An angle-dependent inverse-square term in two dimensions

(a) In polar coordinates in two dimensions, let K = −∇² − 4/r + V(θ)/r² with V = −(1/4) cos θ (ħ²/2m = 1). Decide whether K is bounded below among states odd in θ, and if so enclose its lowest energy E₀ there.
(b) As in (a), with V = −2 cos θ.
(c) As in (a), with V = 1 − 4 cos θ.

Bounds are rounded outwards (lower ones down, upper ones up). Gaps and percentages come from the rounded numbers as printed.

(a) Let Λ be the lowest level among states odd in θ of the angular operator H = −d²/dθ² + V. The radial problem has Λ/r², so by Hardy's inequality K is bounded below in this sector if Λ > 0, and not if Λ < 0. Writing ψ = f(θ) sin θ turns H into −Δ + V on f, where Δf = f″ + 2f′ cot θ, with weight sin²θ, and V gains the constant 1. With c = cos θ ∈ [−1, 1] and the constant 1 included, V = 1 − c/4.

For real W(θ), integrating ‖f′ + Wf‖² by parts gives H = A†A + U, with A = d/dθ + W and U = V + div W − W², where div W = W′ + 2W cot θ. As A†A ≥ 0, Λ ≥ inf U, and a number lies under U if the difference can be written with no negative term. With W = a sin θ, U = a²c² + (3a − 1/4)c + 1 − a², and inf U is largest near a = 0.0831. For W = (1/12) sin θ,
  div W = c/4 and W² = 1/144 − c²/144
  U = c²/144 + 143/144
  U − 143/144 = c²/144 ≥ 0
so Λ ≥ 143/144 > 0.993055.

Take f = 1 + c/12, so that f′ = −(1/12) sin θ. Averaging over the normalized measure, ⟨cⁿ⁺²⟩/⟨cⁿ⟩ = (n + 1)/(n + 4) and odd moments vanish, so ⟨c²⟩ = 1/4. Then
  norm = ⟨c²/144 + c/6 + 1⟩ = 1/576 + 1 = 577/576
  kinetic = ⟨−c²/144 + 1/144⟩ = −1/576 + 1/144 = 1/192
  potential = ⟨−c³/576 − 5c²/144 − c/12 + 1⟩ = −5/576 + 1 = 571/576
and Λ ≤ (1/192 + 571/576)/(577/576) = 574/577 < 0.994801.

So K is bounded below in this sector. Its Friedrichs extension has E₀ = −16/(1 + 2√Λ)², which increases with Λ: E₀ ≥ −16/(1 + 2√(143/144))² > −1.786052 and E₀ ≤ −16/(1 + 2√(574/577))² < −1.783964.

So −1.786052 ≤ E₀ ≤ −1.783964, a gap of 0.12% of the binding energy. Numerically (uncertified) E₀ ≈ −1.7839681. On the same scale the lower bound misses it by 0.12%, and the upper by 0.00023%.

(b) With c = cos θ ∈ [−1, 1] and the constant 1 included, V = 1 − 2c.

With W = (bc + a) sin θ, U = b²c⁴ + 2abc³ + (a² − b² + 4b)c² + (−2ab + 3a − 2)c − a² − b + 1, and inf U is largest near a = 0.632 and b = −0.0738. For W = (19/30 − 11c/150) sin θ,
  div W = −22c²/75 + 19c/10 + 11/150 and W² = −121c⁴/22500 + 209c³/2250 − 742c²/1875 − 209c/2250 + 361/900
  U = 121c⁴/22500 − 209c³/2250 + 64c²/625 − 8c/1125 + 121/180
  U − 67/100 = (32/5625)(c − 5/8)² + c²(1 − c)(1969/22500 − 121c/22500) + 23c²/2500 ≥ 0
so Λ ≥ 67/100 = 0.67.

Take f = 1 + 2c/3 + c²/6, so that f′ = (−c/3 − 2/3) sin θ. Averaging over the normalized measure, ⟨cⁿ⁺²⟩/⟨cⁿ⟩ = (n + 1)/(n + 4) and odd moments vanish, so ⟨c²⟩ = 1/4 and ⟨c⁴⟩ = 1/8. Then
  norm = ⟨c⁴/36 + 2c³/9 + 7c²/9 + 4c/3 + 1⟩ = 1/288 + 7/36 + 1 = 115/96
  kinetic = ⟨−c⁴/9 − 4c³/9 − c²/3 + 4c/9 + 4/9⟩ = −1/72 − 1/12 + 4/9 = 25/72
  potential = ⟨−c⁵/18 − 5c⁴/12 − 4c³/3 − 17c²/9 − 2c/3 + 1⟩ = −5/96 − 17/36 + 1 = 137/288
and Λ ≤ (25/72 + 137/288)/(115/96) = 79/115 < 0.68696.

So K is bounded below in this sector. Its Friedrichs extension has E₀ = −16/(1 + 2√Λ)², which increases with Λ: E₀ ≥ −16/(1 + 2√(67/100))² = −16/(1 + √67/5)² > −2.30079 and E₀ ≤ −16/(1 + 2√(79/115))² < −2.26528.

So −2.30079 ≤ E₀ ≤ −2.26528, a gap of 1.6% of the binding energy. Numerically (uncertified) E₀ ≈ −2.265768. On the same scale the lower bound misses it by 1.5%, and the upper by 0.022%.

(c) With c = cos θ ∈ [−1, 1] and the constant 1 included, V = 2 − 4c.

With W = (bc + a) sin θ, U = b²c⁴ + 2abc³ + (a² − b² + 4b)c² + (−2ab + 3a − 4)c − a² − b + 2, and inf U is largest near a = 1.13 and b = −0.176. For W = (28/25 − 4c/25) sin θ,
  div W = −16c²/25 + 84c/25 + 4/25 and W² = −16c⁴/625 + 224c³/625 − 768c²/625 − 224c/625 + 784/625
  U = 16c⁴/625 − 224c³/625 + 368c²/625 − 176c/625 + 566/625
  U − 108/125 = (c − 1/3)²[(1 − c)(592/1875 − 16c/625) + 16/1125] + (32/1125)(c − 5/12)² ≥ 0
so Λ ≥ 108/125 = 0.864.

Take f = 1 + 5c/4 + c²/2, so that f′ = (−c − 5/4) sin θ. Averaging over the normalized measure, ⟨cⁿ⁺²⟩/⟨cⁿ⟩ = (n + 1)/(n + 4) and odd moments vanish, so ⟨c²⟩ = 1/4 and ⟨c⁴⟩ = 1/8. Then
  norm = ⟨c⁴/4 + 5c³/4 + 41c²/16 + 5c/2 + 1⟩ = 1/32 + 41/64 + 1 = 107/64
  kinetic = ⟨−c⁴ − 5c³/2 − 9c²/16 + 5c/2 + 25/16⟩ = −1/8 − 9/64 + 25/16 = 83/64
  potential = ⟨−c⁵ − 9c⁴/2 − 31c³/4 − 39c²/8 + c + 2⟩ = −9/16 − 39/32 + 2 = 7/32
and Λ ≤ (83/64 + 7/32)/(107/64) = 97/107 < 0.9066.

So K is bounded below in this sector. Its Friedrichs extension has E₀ = −16/(1 + 2√Λ)², which increases with Λ: E₀ ≥ −16/(1 + 2√(108/125))² > −1.9575 and E₀ ≤ −16/(1 + 2√(97/107))² < −1.8969.

So −1.9575 ≤ E₀ ≤ −1.8969, a gap of 3.2% of the binding energy. Numerically (uncertified) E₀ ≈ −1.90228. On the same scale the lower bound misses it by 2.9%, and the upper by 0.28%.